A renormalized lower bound for the spin-1 XY chain with single-ion anisotropy

Each site n ∈ ℤ has a spin Sₙ of length 1 (ħ = 1), and

H = Σₙ [−SˣₙSˣₙ₊₁ − 0.5 SʸₙSʸₙ₊₁ − (Sᶻₙ)²].

Bound the ground-state energy per site, e, by consistent marginals that a matrix-product tensor compresses.

Bounds are rounded outwards (lower ones down, upper ones up). Gaps come from the printed numbers.

Take the matrix-product state with A(+) = [[8, −3], [3, 0]], A(0) = [[9, 0], [0, 3]] and A(−) = [[8, 3], [−3, 0]]. On the entries 11, 12, 22 of a symmetric M, its transfer map M → ΣAMAᵀ is [[209, 0, 18], [0, 9, 0], [18, 0, 9]], with leading eigenvalue 109 + 2√2581 ≈ 210.61. Contracting with the fixed point [[0.918, 0], [0, 0.082]] (shown rounded) on both sides gives ⟨SˣₙSˣₙ₊₁⟩ = 0.92760, ⟨SʸₙSʸₙ₊₁⟩ = 0.06916 and ⟨(Sᶻₙ)²⟩ = 0.61810, so e ≤ −1.5802. Bond dimension χ = 32 gives e ≤ −1.582370. The best product state found has −1.562500, which puts the correlation energy at about 0.019870. Gaps to −1.582370, in brackets below, are fractions of that.

Minimizing the energy over density matrices of a window whose left and right marginals agree gives e ≥ −1.725 on 2 sites (718%), −1.601 on 3 (94%), −1.5901 on 4 (39%) and −1.5848 on 5 (12%), the last in 1 s.

Beyond four sites, keep only ω = (1⊗W⊗1)ρ(1⊗W⊗1)ᵀ, of side 9χ², where W sends the inner spins to the product of their matrices: ++ → [[55, −24], [24, −9]], +0 → [[72, −9], [27, 0]], +− → [[73, 24], [24, 9]], 0+ → [[72, −27], [9, 0]], 00 → [[81, 0], [0, 9]], 0− → [[72, 27], [−9, 0]], −+ → [[73, −24], [−24, 9]], −0 → [[72, 9], [−27, 0]], −− → [[55, 24], [−24, −9]], and so on. If R and L multiply in one more spin's matrix on the right and on the left, the next length's ω′ ⪰ 0 has tr_right ω′ = (1⊗R)ω(1⊗R)ᵀ and tr_left ω′ = (L⊗1)ω(L⊗1)ᵀ. The state is also averaged over the rotation by π about z and the rotation by π about x, which the four-site ρ must respect. The true state meets all these conditions whatever the tensor, so each entry below is a lower bound on e. A column ends when it stalls, closes the gap or grows costly.

sites | side of ρ | the tensor above | a χ = 3 tensor with energy −1.582350
6 | 729 | −1.5855 (16%), 0.2 s | −1.5834 (5.2%), 1 s
8 | 6561 | −1.5855 (16%), 0.3 s | −1.58257 (1.0%), 4 s
12 | 3¹² | not run | −1.582394 (0.12%), 11 s
16 | 3¹⁶ | not run | −1.582387 (0.086%), 14 s
24 | 3²⁴ | not run | −1.582387 (0.086%), 37 s

Compression leaves a gap of 0.000017 at best in this table, 143 times smaller than the 0.002430 of five full sites. A random χ = 2 tensor gives −1.58330 (4.7%) on 12 sites. Altogether −1.582387 ≤ e ≤ −1.582370. The lower bound comes from the table's entry for 24 sites and χ = 3, and the upper from the state with χ = 32, by separate certificates that are not printed.

uncertified mean | optimum on 24 sites, χ = 3 | a trial state of large χ
SˣₙSˣₙ₊₁ | 0.9158 | 0.9159
SʸₙSʸₙ₊₁ | 0.0800 | 0.0798
(Sᶻₙ)² | 0.6266 | 0.6265